Carrying a lower bound's operators from one molecule to another: one C–H σ bond and two unpaired electrons of triplet N-methylformamide with its C1–H7 bond stretched to 2.45 Å

Triplet N-methylformamide (C₂H₅NO, SMILES CNC=O, with its heavy atoms numbered from the left), with its C1–H7 bond stretched from 1.09 to 2.45 Å. We keep 4 electrons in 4 atom-centred combinations of ROHF/cc-pVDZ orbitals of the triplet, and freeze the other 28. They are 1 = sp(C1→H7), 2 = s(H7), 3 = p(O), 4 = sp(C3).

Let a_p and b_p remove an up and a down electron from orbital p, and E_pq = a_p†a_q + b_p†b_q. Then H = Σ h_pq E_pq + ½ Σ (pq|rs) (E_pq E_rs − δ_qr E_ps) is defined by these rounded integrals, with h_pq = h_qp and (pq|rs) = (qp|rs) = (rs|pq). Any others are set to zero. That can drop small repulsion integrals, apart from their mean field, which we add to h. With that and the rounding, this H is only a model of the active space. Energies are in millihartree.
h11 = −975, h22 = −934, h33 = −1265, h44 = −1025, h12 = −65, h13 = 15, h14 = −21, h23 = −1, h24 = 2, h34 = 21
(11|11) = 590, (11|22) = 258, (11|33) = 168, (11|44) = 196, (22|22) = 579, (22|33) = 107, (22|44) = 120, (33|33) = 754, (33|44) = 367, (44|44) = 549
(12|12) = 7, (14|14) = 2, (34|34) = 6
(11|12) = −17, (11|13) = −3, (11|14) = −2, (11|34) = −2, (22|12) = −8, (22|24) = 3, (33|12) = −4, (33|13) = −4, (33|23) = 3, (33|24) = −2, (44|12) = −7, (44|13) = 2, (44|14) = −3, (44|34) = −4

E₀ is the lowest energy of this finite-basis H for N↑ = 3 up and N↓ = 1 down electrons. Write u_p = a_p†a_p and d_p = b_p†b_p for the occupations. ⟨H⟩ is linear in the moments, the expectation values of normal-ordered products, which make up the reduced density matrices (RDMs). As H is real, we can take the state to be real, so that a product and its adjoint have the same moment. Minimizing ⟨H⟩ over all values of the moments that meet a chosen set of necessary conditions is a semidefinite program, and gives a lower bound (the variational 2-RDM method, or bootstrap).

The N-representability conditions that we impose are:
- Sum rules: ⟨(N↑ − 3)X⟩ = ⟨(N↓ − 1)X⟩ = 0, where X is 1, a_p†a_q or b_p†b_q.
- Box bounds: a product of occupations has a moment between 0 and 1, and any other moment is within ±0.5.
- ⟨A†A⟩ ≥ 0 for each single operator A that is a product of one or two creators or annihilators.
- The square O†O has ⟨O†O⟩ ≥ 0 for every real combination O of the operators in a chosen basis, so that their moment matrix ⟨A†B⟩ is positive semidefinite. It has a block for each way of changing N↑ and N↓: a†a (with b†b and 1), a†b, b†a, aa, ba, bb, a†a†, a†b†, b†b†, a, b, a† and b†. Complete blocks give the P (pair), Q (hole pair) and G (particle–hole) conditions.

This H is small enough to diagonalize, so we do that first. To make a trial state, we take the main kets of the exact lowest state, and optimize and round their amplitudes. This trial state, which we don't normalize, gives an upper bound. In its kets, pq creates the singlet pair a_p†b_q† + a_q†b_p†, pp creates a_p†b_p†, and a lone p creates a_p†.
ψ = 50|12 3 4⟩ + 28|22 3 4⟩ + 18|11 3 4⟩ + 3|11 2 3⟩ + 3|44 2 3⟩ − 2|22 1 3⟩ + 2|33 2 4⟩ + |44 1 3⟩
Its energy is U ≈ −3064.942, and its correlation energy, counted from the determinant of its most occupied natural orbitals, is 59. The orbitals hold 0.92, 1.08, 1.00 and 1.00 electrons. By the gap we mean U minus the lower bound, and by a gain or loss a rise or fall of the lower bound. We also solve with complete blocks beforehand, and use that bound and E₀ to judge our progress and decide when to stop.

We start with these operators in the basis:
Complete blocks: b†a, aa, a†b†
The bound is then −3196.2.

At each step we look for single operators or small groups that would rule out the current minimizer, and shortlist them, mainly by cheap estimates that use ψ. We try each candidate by solving again, and keep the one that raises the bound most per operator. Those that we show or work through are picked afterwards: the winner, and a sample that favours large gains and violations. Choices are made before rounding, and ties or very near ties are broken arbitrarily. Gains, losses and computed bounds follow from the rounded gaps, so a very small gain or loss shows as zero. Moments, matrix entries, weights and other diagnostics are each rounded from unrounded values, so they can disagree in the last digits, or show as zero when small. Numbers are computed in floating point unless they are called proved. Proved bounds are rounded outwards, and the windows between them come from the printed numbers, as do percentages. By the minimizer we mean the optimal moments, taken near their analytic centre if they aren't unique.

In tables, O combines the new operators, and perhaps some already in the basis, so that its square has a negative average at the minimizer.

Steps 1 to 13, showing only what we keep:
step | gap | add | O | ⟨O†O⟩ | in ψ | gain
1 | 131.3 | b1a1, b2a1 | b1a1 − 0.8 b2a1 | −0.64 | 0.079 | 52.5
2 | 78.8 | b4a1 | b1a1 − b4a1 | −0.65 | 0.049 | 13.3
3 | 65.5 | b3a1 | b1a1 + b3a1 | −0.76 | 0.054 | 14.3
4 | 51.2 | b3a2, b4a2 | b3a2 + b4a2 | −0.86 | <0.001 | 19.4
5 | 31.8 | b2a2 | b2a2 + 0.7 b4a2 − 0.6 b2a1 | −0.28 | 0.001 | 9.2
6 | 22.62 | b1a2 | b1a1 − b1a2 + b2a2 | −0.60 | 0.004 | 4.98
7 | 17.64 | b4a4 | b4a4 − 0.7 b4a1 | −0.13 | 0.002 | 3.12
8 | 14.52 | b1a4 | b4a1 − 0.9 b4a4 − 0.7 b1a1 + 0.6 b1a4 | −0.14 | 0.14 | 1.66
9 | 12.86 | b3b1, b3b2 | b3b1 + b3b2 | −1.0 | 0 | 3.00
10 | 9.86 | b2b1, b4b1 | b2b1 + b4b1 | −1.0 | 0 | 6.00
11 | 3.86 | b3a4 | b4a4 + 0.8 b3a4 | −0.062 | 0.0005 | 0.69
12 | 3.17 | a1†a3†, a1†a4†, a2†a4† | a1†a3† − 0.8 a1†a4† − 0.4 a2†a4† | −0.56 | 0 | 1.40
13 | 1.771 | a3†a4† | a1†a4† + a3†a4† | −0.29 | 0 | 0.490

With 19 operators added, the gap is 1.281. We stop here, and accept this gap against the 0.274 that complete blocks would leave. We try removing each operator in turn, and drop 20 that add little. We keep these, with a gap of 1.308:
Complete blocks: a†b†
Block aa: a2a1, a4a1
Block ba: all but b1a3, b2a3, b3a3, b4a3 and b2a4
Block bb: all but b4b2 and b4b3
Block a†a†: all but a1†a2† and a2†a3†

The dual solution is a certificate: it writes ⟨H⟩ as the bound plus nonnegative terms, such as weighted squares. A term's slack is its value in ψ, so the slacks add up to the gap and show where the bound, or ψ, falls short. In a tight certificate, an operator's square can therefore have a large weight only if the operator nearly annihilates ψ. A certificate's split into squares isn't unique, so squares that we quote in different places can come from different splits.

The sum-of-squares certificate for the conditions that we chose, rounded to rational numbers and verified in exact arithmetic, proves E₀ ≥ −3066.251. These are some of its main squares:
weight | operator | slack
254 | b1a1 − 0.3 b2a1 + 0.23 b2a2 − 0.19 b1a2 + … | 0.05
247 | a2†b2† − 0.2 a1†b1† + 0.18 a1†b2† + 0.07 a2†b1† + … | 0.17
192 | a1†b1† + 0.34 a1†b2† + 0.21 a2†b1† − 0.06 a1†b3† + … | 0.06
83 | b2a2 − 0.36 b2a1 − 0.22 b1a2 + 0.12 b4a1 + … | 0.03
To see why b1a1 and b2a1 go together, note that b1a1|11 3 4⟩ = b2a1|12 3 4⟩. These kets have amplitudes 18 and 50 in ψ, so they cancel in b1a1 − 0.36 b2a1. Its square averages to 0.00085 in ψ, against 0.054 for b1a1 alone.
Note that a2†b2†|11 3 4⟩ = −a1†b2†|12 3 4⟩. These kets have amplitudes 18 and 50 in ψ, so they cancel in a2†b2† + 0.36 a1†b2†. Its square averages to 0.00009 in ψ, against 0.053 for a2†b2† alone.
Note that a1†b1†|22 3 4⟩ = −a1†b2†|12 3 4⟩. These kets have amplitudes 28 and 50 in ψ, so they cancel in a1†b1† + 0.56 a1†b2†. Its square averages to 0.0028 in ψ, against 0.13 for a1†b1† alone.

With the trial state, we have proved −3066.251 ≤ E₀ ≤ −3064.942, a window of 1.309, or 2.2% of ψ's correlation energy. Our earlier diagonalization gave E₀ ≈ −3065.217, so the lower bound is off by 1.034 and the upper by 0.275.

The next molecule: V(CH₂)F, linear at the metal, with its V–C bond stretched from 1.86 to 2.65 Å. It lies in the yz plane. We keep 4 electrons in 4 atom-centred combinations of ROHF/def2-SVP orbitals of the triplet, and freeze the other 36. They are 1 = s(V), 2 = dz²(V), 3 = sp(C→V), 4 = px(C). We choose molecules whose active orbitals, when localized, have the same pattern of σ and π bonds, if any. We number each one's orbitals to match the last as well as we can, by their integrals and mean-field density, and carry each operator over by those numbers. H now has these integrals:
h11 = −914, h22 = −1158, h33 = −1585, h44 = −1329, h12 = −77, h13 = −180, h23 = −25
(11|11) = 271, (11|22) = 350, (11|33) = 242, (11|44) = 201, (22|22) = 627, (22|33) = 241, (22|44) = 193, (33|33) = 596, (33|44) = 472, (44|44) = 509
(12|12) = 44, (13|13) = 13, (14|14) = 5, (23|23) = 3, (34|34) = 53
(11|12) = 39, (11|13) = 9, (11|23) = −7, (22|12) = 116, (22|23) = −28, (33|12) = 22, (33|13) = 20, (33|23) = 10, (44|12) = 11, (44|13) = 13, (44|23) = 6
(12|23) = −8, (13|23) = 2, (14|34) = 7

As before, we first diagonalize H, solve with complete blocks, and make a trial state:
ψ = 200|33 2 4⟩ + 108|13 2 4⟩ + 37|11 2 4⟩ + 12|24 1 3⟩ + 8|33 1 4⟩ − 3|22 1 4⟩ − 3|22 3 4⟩
Its energy is U ≈ −3654.740, and its correlation energy, counted from the determinant of its most occupied natural orbitals, is 5.5. The orbitals hold 0.41, 1.00, 1.59 and 1.00 electrons.

With the same 37 operators, the bound is −3658.15 and the gap is 3.41. This is what removing some of them would lose, for the last H and for this one:
operator | loss before | loss now
a2a1 | 1.69 | 0.00
b4a1 | 0.329 | 0.75
b1a2 | 4.43 | 78.2
b2a2 | 6.32 | 114.3
b3a2 | 0.043 | 26.8
b4a4 | 2.61 | 0.10
b3b2 | 5.00 | 11.00
a1†a3† | 1.99 | 0.00
a4†b4† | 20.09 | 60.5

If a square averages to −v at the minimizer, forcing it up to zero should raise the bound by about kv²/2, where k is its stiffness. A new operator often gains more than that, since it allows other squares too. One extra solve gives the stiffness of every square: 1/k = gᵀ(∇²Φ)⁻¹g, where g is the gradient of that average with respect to the independent moments, and Φ = −μ Σ log det is the interior-point solver's barrier, summed over the blocks and scalar inequalities, at the central path's point with μ = gap/200.

Step 1. The gap is 3.41. We try 22 candidates, and show 8.
Slack in each block or other part of the certificate, leaving out any that rounds to zero: single operators 0.17, ba 1.02, a†b† 2.22.
Terms with most slack, taking at most one from each block: the square of a3†b3† + 0.68 a1†b3† + 0.45 a1†b1† + 0.32 a3†b1† + … with weight 166 has 0.9; the square of b1a2 − 0.81 b1a1 − 0.54 b3a2 + 0.37 b2a2 + … with weight 77 has 0.6.
The off-diagonal moments that lower the minimizer's energy most, relative to ψ, are ⟨a1†a2⟩ = 0.035 (0.024 in ψ; coefficient −154 in ⟨H⟩, counting every term with this moment), ⟨b1†b3⟩ = 0.397 (0.393 in ψ; coefficient −360 in ⟨H⟩), ⟨a1†a3⟩ = 0.3968 (0.3935 in ψ; coefficient −360 in ⟨H⟩) and ⟨d2a1†a2⟩ = −0.005 (−0.001 in ψ; coefficient 232 in ⟨H⟩).
add | lowest eigenvector of the enlarged matrix | eigenvalue −v | eigenvector's square in ψ | k | kv²/2 | gain
a1†a3, b3†b1, d3 | 0.9 b3†b1 − 0.5 d3 + 0.1 a1†a3 | −0.0079 | 0.0037 | 21000 | 0.66 | 0.74
a1†b1, a1†b3, a4†b4 | 0.8 a1†b1 − 0.5 a1†b3 − 0.4 a4†b4 | −0.013 | 0.0014 | 17000 | 1.4 | 1.46
a1†b1, a3†b1 | a3†b1 + 0.3 a1†b1 | −0.0055 | 0.00055 | 110000 | 1.7 | 1.66
a2†b3, a3†b1 | 0.9 a2†b3 − 0.4 a3†b1 | −0.0019 | 0.00052 | 80000 | 0.14 | 0.24
a2†b3, a3†b3 | a2†b3 − 0.1 a3†b3 | −0.0019 | 0.00009 | 110000 | 0.20 | 0.28
b1a3 | 0.7 b1a3 − 0.5 b1a1 − 0.5 b3a1 + 0.04 b1a2 + … | −0.0091 | 0.00051 | 18000 | 0.75 | 1.04
b2a3 | 0.9 b1a1 − 0.3 b2a3 − 0.2 b2a1 − 0.2 b3a1 + … | −0.0012 | 0.0013 | 1700 | <0.01 | 0.01
b3a3 | 0.9 b3a1 − 0.5 b3a3 − 0.07 b3a2 + 0.04 b1a2 + … | −0.012 | 0.0013 | 20000 | 1.4 | 1.68
We keep b3a3, which takes a pair from sp(C→V). The operator b3a3 − 2 b3a1 takes an electron from the antibonding combination of sp(C→V) and s(V), φ3 − 2φ1 (where φ_p is orbital p), which holds only 0.010 up electrons. So its square averages to only 0.0089 in ψ, against 0.62 for b3a3 alone. The new certificate has b3a3 in the square of b3a1 − 0.57 b3a3 − 0.1 b4a4 − 0.04 b3a2 + …, with weight 141, and its cross terms with b3a3 supply 6.1 of the coefficient 20 of ⟨d3a2†a3⟩ in ⟨H⟩.

Step 2. The gap is 1.728. We try 22 candidates.
Slack by part: single operators 0.03, ba 0.79, a†b† 0.91.
Terms with most slack: the square of b1a2 − 0.53 b3a2 + 0.45 b2a2 − 0.35 b1a1 + … with weight 78 has 0.48; the square of a3†b4† + 0.51 a1†b4† + 0.47 a2†b4† − 0.11 a4†b2† + … with weight 45 has 0.33.
Off the diagonal, the energy is lowered most by ⟨b1†b3⟩ = 0.3958 (0.3934 in ψ; coefficient −360 in ⟨H⟩), ⟨d2a1†a2⟩ = −0.0040 (−0.0006 in ψ; coefficient 232 in ⟨H⟩) and ⟨a3†b4†b3a4⟩ = −0.025 (−0.020 in ψ; coefficient 106 in ⟨H⟩).
As a check, we then solve for each operator not yet in block ba, with these gains: b1a3 → 0.572; b2a3 → 0.024; b4a3 → 0.004; b2a4 → 0.057.
The best of these is also the best of our candidates. We keep b1a3, which takes a pair from s(V) and sp(C→V). The operator b1a3 − 0.5 b3a3 takes an electron from the antibonding combination of s(V) and sp(C→V), φ1 − 0.5φ3, which holds only 0.005 down electrons. So its square averages to only 0.0012 in ψ, against 0.18 for b1a3 alone. The new certificate has b1a3 in the square of b3a1 − 0.84 b3a3 + 0.55 b1a3 − 0.16 b1a2 + …, with weight 122.

Step 3. The gap is 1.156. We try 23 candidates, and show 12.
Terms with most slack: the square of b1a2 − 0.67 b2a1 + 0.65 b2a2 − 0.53 b3a2 + … with weight 34 has 0.30; the square of a3†b4† + 0.63 a2†b4† + 0.54 a1†b4† − 0.5 a4†b3† + … with weight 24 has 0.24.
(a) The minimizer has ⟨u3d1⟩ = 0.188 (0.179 in ψ). For A = a3†b1 and B = a3†b3,
⟨A†A⟩ = ⟨d1⟩ − ⟨u3d1⟩ = 0.0146
⟨A†B⟩ = ⟨b1†b3⟩ − ⟨u3b1†b3⟩ = 0.0579, ⟨B†B⟩ = ⟨d3⟩ − ⟨u3d3⟩ = 0.180
So O = A − 0.3B has ⟨O†O⟩ = −0.0039, against 0.00033 in ψ.
Adding a3†b1 and a3†b3 would give the enlarged matrix the lowest eigenvalue −0.0036, whose eigenvector's square has stiffness 130000, which suggests a gain of 0.84. They gain 0.629.
(b) The minimizer has ⟨a1†b1†b2a3⟩ = 0.011 (0.002 in ψ; coefficient 0 in ⟨H⟩), ⟨u1d1⟩ = 0.018, ⟨u3d1⟩ = 0.19, ⟨u3d2⟩ = 0.007, ⟨d1a1†a3⟩ = 0.059 and ⟨u3b1†b2⟩ = −0.003. For O = b1a1 − 0.8 b2a3 − 0.3 b1a3,
⟨O†O⟩ = ⟨u1d1⟩ + 0.64⟨u3d2⟩ + 0.09⟨u3d1⟩ − 1.6⟨a1†b1†b2a3⟩ − 0.6⟨d1a1†a3⟩ + 0.48⟨u3b1†b2⟩ = 0.0180 + 0.0045 + 0.0171 − 0.0176 − 0.0354 − 0.0014 = −0.0148, against 0.0015 in ψ.
Adding b2a3 would give eigenvalue −0.011 and stiffness 1300, so we expect 0.079. It gains 0.139.
(c) The minimizer has ⟨u3d1⟩ = 0.188 (0.179 in ψ). For A = a3†b1 and B = a1†b3,
⟨A†A⟩ = ⟨d1⟩ − ⟨u3d1⟩ = 0.0146
⟨A†B⟩ = −⟨a1†b1†b3a3⟩ = −0.105, ⟨B†B⟩ = ⟨d3⟩ − ⟨u1d3⟩ = 0.60
So O = A + 0.2B has ⟨O†O⟩ = −0.0034, against 0.00014 in ψ.
Adding a1†b3 and a3†b1 would give eigenvalue −0.0036 and stiffness 120000, so we expect 0.78. They gain 0.636.
Gains from other candidates: a1†a3, b3†b1 and d3 → 0.151; a4†a1 and b4†b2 → 0.006; a1†b1 and a1†b3 → 0.569; a1†b1 and a3†b1 → 0.595; a1†b2, a3†b1 and a4†b4 → 0.175; a1†b2, a3†b2 and a4†b4 → 0.038; a1†b3 and a4†b4 → 0.167; a3†b3 and a4†b4 → 0.107; b2a4 → 0.027.
We keep a1†b3 and a3†b1. Note that a3†b1|11 2 4⟩ = −a1†b3|33 2 4⟩. These kets have amplitudes 37 and 200 in ψ, so they cancel in a3†b1 + 0.18 a1†b3. Its square averages to 0.00002 in ψ, against 0.021 for a3†b1 alone. The new certificate has a1†b3 in the square of a3†b1 + 0.18 a1†b3, with weight 402.

With 4 operators added, the gap is 0.520. We stop here, and accept this gap against the 0.038 that complete blocks would leave. We try removing each operator in turn, and drop a2a1, a4a1, b4a2, b4b1 and a1†a3†, which add little. The gap is then 0.526.

The sum-of-squares certificate for the conditions that we chose, rounded to rational numbers and verified in exact arithmetic, proves E₀ ≥ −3655.266. These are some of its main squares:
weight | operator | slack
339 | a3†b3† + 0.49 a3†b1† + 0.28 a1†b3† + 0.24 a1†b1† + … | 0.02
195 | b1a3 − 0.53 b3a3 − 0.24 b1a1 − 0.08 b1a2 + … | 0.09
119 | b3a1 − 0.58 b3a3 + 0.2 b1a1 − 0.09 b2a1 + … | 0.001
68 | a3†b1† − 0.6 a1†b3† + 0.43 a2†b1† + 0.23 a1†b1† + … | 0.02
The operator a3†b3† + 0.5 a3†b1† puts an electron into the bonding combination of sp(C→V) and s(V), φ3 + 0.5φ1, which already holds 0.99 down electrons. So its square averages to only 0.0046 in ψ, against 0.021 for a3†b3† alone.

With the trial state, we have proved −3655.266 ≤ E₀ ≤ −3654.739, a window of 0.527, or 10% of ψ's correlation energy. Our earlier diagonalization gave E₀ ≈ −3654.777, so the lower bound is off by 0.489 and the upper by 0.038.

The next molecule: MgC, with its nuclei 1.76 Å apart along z. We keep 4 electrons in 4 atom-centred combinations of ROHF/cc-pVDZ orbitals of the triplet, and freeze the other 14. They are 1 = sp(Mg→C), 2 = px(C), 3 = p(C→Mg), 4 = py(C). H now has these integrals:
h11 = −880, h22 = −1476, h33 = −1521, h44 = −1476, h13 = −30
(11|11) = 303, (11|22) = 210, (11|33) = 206, (11|44) = 210, (22|22) = 518, (22|33) = 486, (22|44) = 467, (33|33) = 577, (33|44) = 486, (44|44) = 518
(12|12) = 5, (13|13) = 5, (14|14) = 5, (23|23) = 28, (24|24) = 25, (34|34) = 28
(11|13) = −4, (22|13) = −10, (33|13) = −13, (44|13) = −10
(12|23) = 2, (14|34) = 2

As before, we first diagonalize H, solve with complete blocks, and make a trial state:
ψ = 20|13 2 4⟩ + 7|11 2 4⟩ + 6|33 2 4⟩ + 4|23 1 4⟩ − 4|34 1 2⟩
Its energy is U ≈ −3402.809, and its correlation energy, counted from the determinant of its most occupied natural orbitals, is 57. The orbitals hold 1.02, 1.00, 0.98 and 1.00 electrons.

With the same 36 operators, the bound is −3406.87 and the gap is 4.06. This is what removing some of them would lose, for the last H and for this one:
operator | loss before | loss now
b1a1 | 1.446 | 16.46
b2a2 | 131.9 | 0.49
b3a4 | 0.380 | 2.19
b2b1 | 15.00 | 0.00
a2†b3† | 12.35 | 25.73
a3†b2† | 13.10 | 29.6

Step 1. The gap is 4.06. We try 13 candidates, and show 7.
Slack by part: a†b 0.01, ba 3.22, a†b† 0.83.
Terms with most slack: the square of b2a1 − 0.64 b3a2 + 0.43 b1a2 − 0.36 b4a1 + … with weight 9.1 has 1.5; the square of a2†b3† + 0.62 a3†b2† + 0.19 a1†b2† + 0.07 a2†b1† + … with weight 45 has 0.36.
(a) The minimizer has ⟨a1†b2†b1a2⟩ = −0.06 (0.12 in ψ; coefficient 10 in ⟨H⟩) and ⟨a1†b4†b1a4⟩ = −0.06 (0.12 in ψ; coefficient 10 in ⟨H⟩). For A = a3†b3, B = a1†b1, C = a2†b2 and D = a4†b4,
⟨A†A⟩ = ⟨d3⟩ − ⟨u3d3⟩ = 0.26
⟨A†B⟩ = −⟨a1†b3†b1a3⟩ = −0.35, ⟨B†B⟩ = ⟨d1⟩ − ⟨u1d1⟩ = 0.49
⟨A†C⟩ = −⟨a2†b3†b2a3⟩ = 0.14, ⟨B†C⟩ = −⟨a1†b2†b1a2⟩ = 0.06, ⟨C†C⟩ = ⟨d2⟩ − ⟨u2d2⟩ = 0.07
⟨A†D⟩ = −⟨a3†b4†b3a4⟩ = 0.14, ⟨B†D⟩ = −⟨a1†b4†b1a4⟩ = 0.06, ⟨C†D⟩ = −⟨a2†b4†b2a4⟩ = 0.07, ⟨D†D⟩ = ⟨d4⟩ − ⟨u4d4⟩ = 0.07
So O = A + 0.7B − 0.6C − 0.6D has ⟨O†O⟩ = −0.33, against 0.070 in ψ.
Adding a1†b1, a2†b2, a3†b3 and a4†b4 would give eigenvalue −0.17 and stiffness 560, so we expect 8.1, except that a gain can't exceed the gap. They gain 3.91.
(b) The minimizer has ⟨a2†b3†b2a3⟩ = −0.142 (−0.07 in ψ; coefficient 56 in ⟨H⟩), ⟨a2†b1†b2a3⟩ = 0.009 (−0.04 in ψ; coefficient 4 in ⟨H⟩), ⟨u2d1⟩ = 0.55, ⟨u2d3⟩ = 0.30, ⟨u3d2⟩ = 0.073 and ⟨u2b1†b3⟩ = 0.28. For O = b2a3 + 0.7 b3a2 − 0.4 b1a2,
⟨O†O⟩ = ⟨u3d2⟩ + 0.49⟨u2d3⟩ + 0.16⟨u2d1⟩ + 1.4⟨a2†b3†b2a3⟩ − 0.8⟨a2†b1†b2a3⟩ − 0.56⟨u2b1†b3⟩ = 0.073 + 0.147 + 0.088 − 0.199 − 0.007 − 0.157 = −0.055, against 0.026 in ψ.
Adding b2a3 would give eigenvalue −0.062 and stiffness 120, so we expect 0.23. It gains 0.26.
Gains from other candidates: a2†a1, a2†a3, b2†b1 and b2†b3 → 0.32; a2†a3, b2†b1 and b2†b3 → 0.05; a2†b2 → 0.05; a4†b4 → 0.05; b4a3 → 0.26.
We keep a1†b1, a2†b2, a3†b3 and a4†b4. Note that a3†b1|11 2 4⟩ = −a1†b1|13 2 4⟩. These kets have amplitudes 7 and 20 in ψ, so they cancel in a3†b1 + 0.35 a1†b1. Its square averages to 0 in ψ, against 0.074 for a3†b1 alone. The new certificate has a1†b1 in the square of a3†b1 − 0.89 a1†b3 + 0.75 a1†b1 + 0.57 a3†b3 + …, with weight 22, and its cross terms with a1†b1 supply −29 of the coefficient −60 of ⟨b1†b3⟩ in ⟨H⟩.

With 4 operators added, the gap is 0.153. We stop here, and accept this gap against the 0.153 that complete blocks would leave. We try removing each operator in turn, and drop 24 that add little. We keep these, with a gap of 0.153:
Block a†b: a1†b1, a1†b3, a2†b2, a3†b1, a3†b3, a4†b4
Block ba: b1a1, b2a2, b1a3, b3a3, b4a4
Block a†b†: a1†b1†, a1†b3†, a2†b2†, a3†b1†, a4†b4†

The sum-of-squares certificate for the conditions that we chose, rounded to rational numbers and verified in exact arithmetic, proves E₀ ≥ −3402.963. These are some of its main squares:
weight | operator | slack
217 | a3†b1 − 0.25 a3†b3 + 0.23 a1†b3 + 0.11 a1†b1 + … | 0.029
149 | a1†b1† + 0.43 a3†b1† + 0.12 a2†b2† + 0.12 a4†b4† + … | 0.054
124 | b3a3 − 0.46 b1a3 + 0.44 b1a1 + 0.23 b2a2 + … | 0.002
69 | a4†b4 − 0.55 a3†b3 − 0.09 a1†b1 − 0.03 a1†b3 | 0.034

With the trial state, we have proved −3402.963 ≤ E₀ ≤ −3402.809, a window of 0.154, or 0.27% of ψ's correlation energy. Our earlier diagonalization gave E₀ ≈ −3402.962, so the lower bound is off by 0.001 and the upper by 0.153.

Here is a summary, with the gap that each H has if we give it the final basis, or complete blocks:
molecule | gap at first | added | dropped | kept | gap then | with the final basis | with complete blocks
1 | 131.3 | 19 | 20 | 37 | 1.308 | 257.3 | 0.274
2 | 3.41 | 4 | 5 | 36 | 0.526 | 435 | 0.038
3 | 4.06 | 4 | 24 | 16 | 0.153 | 0.153 | 0.153